A band-filling lower bound for the attractive Hubbard model on the kagome lattice at n = 10/9

Spin-½ electrons move on an infinite two-dimensional lattice with sites A, B and C in each cell. Each cell's bonds, with the far end's cell offset in brackets, are A–B, A–C, B–C, B–A(1,0), C–A(0,1), B–C(1,−1). Each site has four bonds.

  H = −Σ_bonds t T_ij + Σ_sites U d_i,

with T_ij = Σ_σ (c†_iσ c_jσ + h.c.), n_i = n_i↑ + n_i↓ and d_i = n_i↑ n_i↓. Here t = 1 and U = −8. There are n = 10/9 electrons per site, or 10/3 per cell, and e is the ground-state energy per site. How well does Pauli's principle for the Hubbard operators bound e?

Bounds are rounded outwards (lower ones down, upper ones up). Gaps and percentages come from the printed numbers.

All sites are equivalent, so a ground state averaged over lattice symmetries and spin rotations has ⟨n_iσ⟩ = 5/9. Split c_σ into ξ_σ = c_σ(1 − n_−σ) and η_σ = c_σ n_−σ. Their mean anticommutators are 4/9 and 5/9, with no cross term. On a site Σ_σ η†η = 2d and ξ†η = 0, so for any μ and λ, H − μN is a quadratic form in (ξ, η). Each level ε of the hopping matrix gives it the block [[ε − μ, ε − λ], [ε − λ, ε − μ − 4]]. Since 0 ≤ A†A ≤ {A, A†} for any sum A of these operators, the matching block of occupations lies between 0 and diag(4/9, 5/9). Its least energy f is the sum of the negative eigenvalues of that diagonal matrix times the form's block. They solve E² − τE + D = 0, with τ the product's trace and D its determinant. With both spins,
  e ≥ (10/9)μ + 2 avg f(ε),
where avg is the mean over the levels.

At wave vector k the levels solve ε³ − (6 + 2 cos k₁ + 2 cos k₂ + 2 cos(k₁ − k₂))ε + 4 + 4 cos k₁ + 4 cos k₂ + 4 cos(k₁ − k₂) = 0. Let w sum the products of t over the walks of j steps from A to each site. By j:
    1: 1 on B(−1,0), C(0,−1), B, C. Σw² = 4.
    2: 4 on A; 1 on A(−1,0), B(−1,0), C(−1,0), B(−1,1), A(0,−1), B(0,−1), C(0,−1), B, C, A(0,1), C(1,−1), A(1,0). Σw² = 28.
    3: 7 on 4 sites; 4 on A; 2 on 10 sites; 1 on 12 sites. Σw² = 264.
    4: 28 on A; 15 on 4 sites; 12 on 4 sites; 11 on 4 sites; 6 on A(−1,1), A(1,−1); 4 on 8 sites; 3 on 4 sites; 2 on A(−1,−1), A(1,1); 1 on 16 sites. Σw² = 3004.
    5: 66 on 4 sites; 60 on A; 36 on 4 sites; 34 on 4 sites; 32 on A(−1,1), A(1,−1); 20 on 8 sites; 17 on 4 sites; 8 on A(−1,−1), A(1,1); 6 on 4 sites; 5 on 8 sites; 4 on 4 sites; 2 on 10 sites; 1 on 12 sites. Σw² = 37824.
    6: 264 on A; 196 on 4 sites; 152 on 4 sites; 139 on 4 sites; 112 on A(−1,1), A(1,−1); 79 on 8 sites; 63 on 4 sites; 44 on A(−1,−1), A(1,1); 32 on 4 sites; 29 on 8 sites; 24 on 4 sites; 12 on A(−2,2), A(2,−2); 11 on 8 sites; 7 on 8 sites; 5 on 4 sites; 3 on 4 sites; 2 on 8 sites; 1 on 16 sites. Σw² = 502784.
The moment M_j = avg ε^j is (−1)^j w at the start, and M_2j = Σw². These and longer walks give M_1 = 0, M_2 = 4, M_3 = −4, M_4 = 28, M_5 = −60, M_6 = 264, M_7 = −784 and M_8 = 3004.

A site's |t| add up to 4, so x = ε/4 lies in [−1, 1], and any polynomial p(x) ≤ f there gives a bound. It suffices that p ≤ 0, p ≤ τ and p² − τp + D ≥ 0, which exact root isolation confirms. The mean of x^j is M_j/4^j, shown rounded where it is long.
  μ = −1.2, λ = 0.1: τ = ε − 46/45, D = −(28/81)ε − 337/405, p = −1.383x² + 2.229x − 1.613, and −4/3 + 2(−1.613 − 1.383 × 0.25) gives e ≥ −5.2509.
  μ = −1.1, λ = 0.5: τ = ε − 101/90, D = −(16/81)ε − 344/405, p = 0.028x⁴ − 0.548x³ − 1.413x² + 2.636x − 1.662, and −11/9 + 2(−1.662 − 1.413 × 0.25 − 0.548 × (−0.0625) + 0.028 × 0.10938) gives e ≥ −5.1781.
  μ = −1.1, λ = 0.4: τ = ε − 101/90, D = −(20/81)ε − 67/81, p = −0.248x⁶ + 0.336x⁵ + 0.713x⁴ − 0.595x³ − 1.669x² + 2.564x − 1.635, and −11/9 + 2(−1.635 − 1.669 × 0.25 − 0.595 × (−0.0625) + 0.713 × 0.10938 + 0.336 × (−15/256) − 0.248 × 33/512) gives e ≥ −5.1678.
For the last, with each entry rounded from its exact value:
ε | τ | D | roots | f | p
−4 | −5.1222 | 0.1605 | −5.0907, −0.0315 | −5.1222 | −5.1440
−3 | −4.122 | −0.086 | −4.143, 0.021 | −4.143 | −4.144
−2 | −3.122 | −0.333 | −3.226, 0.103 | −3.226 | −3.230
−1 | −2.122 | −0.580 | −2.367, 0.245 | −2.367 | −2.369
0 | −1.122 | −0.827 | −1.630, 0.508 | −1.630 | −1.635
1 | −0.122 | −1.074 | −1.099, 0.977 | −1.099 | −1.105
2 | 0.878 | −1.321 | −0.791, 1.669 | −0.791 | −0.793
3 | 1.878 | −1.568 | −0.626, 2.504 | −0.626 | −0.641
4 | 2.878 | −1.815 | −0.532, 3.410 | −0.532 | −0.534

Upper bounds come from trial states. Uncorrelated sites, filled at random so as to minimize just the on-site terms, have energy −40/9. A BCS state (on-site pair amplitudes up to 0.44) gives e ≤ −4.9035. Separate strips holding 8/9 of the bonds, in matrix-product states of bond dimension 120, give e ≤ −4.9123. A gap is the distance from a lower bound to −4.9123, relative to the energy −40/9 + 4.9123 ≈ 0.4679 gained over the uncorrelated sites.

Higher degrees use longer walks:
highest degree allowed | μ | λ | lower bound | gap | seconds
2 | −1.2 | 0.1 | −5.2509 | 72% | 0.2
4 | −1.1 | 0.5 | −5.1781 | 57% | 0.2
6 | −1.1 | 0.4 | −5.1678 | 55% | 0.2
8 | −1.11 | 0.44 | −5.1604 | 53% | 0.2
12 | −1.11 | 0.44 | −5.1603 | 53% | 0.3
16 | −1.11 | 0.44 | −5.1602 | 53% | 0.5
24 | −1.11 | 0.44 | −5.1602 | 53% | 1

Bounding the two parts of H separately gives −1.6566 for the free band (at degree 24) and −40/9 for the on-site term, or −6.1011 together, a gap of 254%. The table's last row closes 79% of that. With λ = μ, so that no multiple of ξ†η = 0 is added to H − μ Σ c†c, degree 24 gives −5.5612 in place of −5.1602.

Anderson's bound instead spreads one cell of H − μN over equivalent terms of an operator h on the sites A01 B01 C01 A02 C10 A11, numbered from 1, and takes its lowest level over all particle numbers. Sites are named by position, so B10 is site B of cell (1,0). The best weights, at μ = −3.41, round to
  h = −1.2 T_12 − 0.73 T_13 − 1.44 T_23 − 2.03(T_25 + T_26)/2 − 0.27 T_34 − 0.33 T_56 − 2.27 d_1 − 14.79 d_2 − 4.79 d_3 + 0.07 d_4 − 2.22(d_5 + d_6)/2 + 0.84 n_1 + 6.69 n_2 + 2.04 n_3 − 0.05 n_4 + 0.71(n_5 + n_6)/2.
With 0, 1, 2, … electrons the lowest levels are about 0.00, −0.50, −3.15, −3.27, −3.97, −4.024, −4.059, −4.055, −4.057, −3.99, −3.95, −3.59, −3.54. The proved minimum gives e ≥ [−4.0586 − 3.41 × 10/3]/3 ≥ −5.1418. A separate certificate, not shown, has less rounded coefficients, and its own minimum over all particle numbers gives −5.1413.
Below, U varies, and new upper bounds are from mean-field states.
U | separate parts | degree 24 | cluster | upper bound
−2 | −2.7677 | −2.3826 | −2.5100 | −2.2728
−4 | −3.8788 | −3.2452 | −3.3233 | −3.0190
−8 | −6.1011 | −5.1602 | −5.1413 | −4.9123
−16 | −10.5454 | −9.3129 | −9.2448 | −9.1295
−32 | −19.4343 | −18.0010 | −17.9475 | −17.8883
The cluster beats the degree-24 bound at U = −8, −16 and −32.

Result: −5.1413 ≤ e ≤ −4.9123, a gap of 49%. The lower bound comes from the separate certificate for the cluster. The best mean-field energy found, −4.9035, is too high by 0.0088 to 0.2378.